Quantum Max Cut on a triangle-free graph with 13 vertices and 24 edges

On 13 qubits, hᵢⱼ = (1 − SWAPᵢⱼ)/2 projects on a singlet. Bound the top eigenvalue λ of Σ hᵢⱼ over the 24 edges 1–2, 1–5, 1–12, 2–3, 2–7, 2–10, 3–4, 3–13, 4–5, 4–8, 4–11, 5–6, 5–9, 6–7, 6–11, 6–13, 7–8, 8–9, 8–12, 9–10, 9–13, 10–11, 11–12, 12–13.

Bounds are rounded outwards (lower ones down, upper ones up). Percentages come from the printed bounds, and the share of λ that the matching achieves is rounded down.

Any state's score bounds λ from below. A maximum cut, {1,3,5,7,8,10,11,13} | {2,4,6,9,12}, misses 1–5, 3–13, 7–8, 10–11, and scores 20/2 as a product state. Singlets on the matching 2–10, 3–13, 4–11, 5–9, 6–7, 8–12 leave 1/4 on the other edges, and score 6 + 18/4 = 10.5.

From above, a star of d edges has Σh ≤ (d+1)/2, so the positive parts of 2⟨h⟩ − 1 form a fractional matching. Its dual, yᵢ + yⱼ ≥ 1 with y = 1/2 on every vertex, gives λ ≤ (24 + 6.5)/2 = 15.25.

Squares of Hermitian operators are nonnegative, and expand by h² = h and {hᵢⱼ, hᵢₖ} = (hᵢⱼ + hᵢₖ − hⱼₖ)/2. Images are under the 48 symmetries generated by (1 3)(4 5)(6 8)(9 11)(12 13), (6 9)(7 10)(8 11) and (1 3 7)(4 8 12 13 6 5)(9 11).
  (2 − (h₁,₂ + h₁,₅ + h₁,₁₂))² = 4 − 2(h₁,₂ + h₁,₅ + h₁,₁₂) − 0.5(h₂,₅ + h₂,₁₂ + h₅,₁₂), weight 9, 4 images
  (5 − 2(h₁,₂ + h₂,₃ + h₂,₇ + h₂,₁₀))² = 25 − 10(h₁,₂ + h₂,₃ + h₂,₇ + h₂,₁₀) − 2(h₁,₃ + h₁,₇ + h₁,₁₀ + h₃,₇ + h₃,₁₀ + h₇,₁₀), weight 3
  (8 − 4h₁,₅ − 3(h₄,₅ + h₅,₆ + h₅,₉))² = 64 − 30h₁,₅ − 24(h₄,₅ + h₅,₆ + h₅,₉) − 6(h₁,₄ + h₁,₆ + h₁,₉) − 4.5(h₄,₆ + h₄,₉ + h₆,₉), weight 1, 8 images
The weighted sum is ≥ 0, with constant 4×9×4 + 3×25 + 8×64 = 731. Dropping non-edges, each coefficient of −h should reach 48:
  1–2, 2–3, 2–7, 2–10: 9×2 + 3×10 = 48
  8 edges like 1–5: 9×2 + 30 = 48
  12 edges like 4–5: 2×24 = 48
So λ ≤ 731/48 < 15.2292.

Diagonalization certifies 12.6000 ≤ λ ≤ 12.6001. Measured from the lower end, the stars are 21% off and these squares 21%. At level k of a hierarchy, a semidefinite program finds the best sum of squares of degree-k polynomials in Paulis or swaps:
  Pauli level 1 (8 moments): λ ≤ 18.5001, 47% off
  swap level 1 (89 moments): λ ≤ 13.6954, 8.7% off
  Pauli level 2 (89 moments, 0.1 s): λ ≤ 13.1985, 4.8% off

Uncertified ⟨h⟩ at swap level 1 (in brackets, the top eigenstate), for one edge of each symmetry class: 0.56 (0.61) on 1–2, 0.62 (0.33) on 1–5, 0.54 (0.63) on 4–5. The relaxation puts 24.258 on the 78 pairs within {1…13}, where a total spin ≥ 1/2 allows (13 − 1)(13 + 3)/8 = 24. That constraint alone gives 13.6156, closing 7% of the gap.

Total spin 13/2 scores 0. For each lower total spin S, the top eigenvalue, and its bound from swap level 1 with ⟨hS²⟩ = S(S+1)⟨h⟩ imposed:
  S = 11/2, irrep [12,1], dimension 13 − 1 = 12: 3.5; bound 3.608
  S = 9/2, irrep [11,2], dimension 78 − 13 = 65: 6.478; bound 6.937
  S = 7/2, irrep [10,3], dimension 286 − 78 = 208: 9.168; bound 9.607
  S = 5/2, irrep [9,4], dimension 715 − 286 = 429: 11.228; bound 11.597
  S = 3/2, irrep [8,5], dimension 1287 − 715 = 572: 12.600; bound 12.937
  S = 1/2, irrep [7,6], dimension 1716 − 1287 = 429: 12.544; bound 13.616
Only S = 1/2 and 3/2 have bounds reaching λ.

By the printed squares alone, the matching achieves 10.5/15.2292 ≥ 68.9% of λ. With an integral matching the star formula would read (24 + 6)/2 = 15, which the squares miss but diagonalization confirms.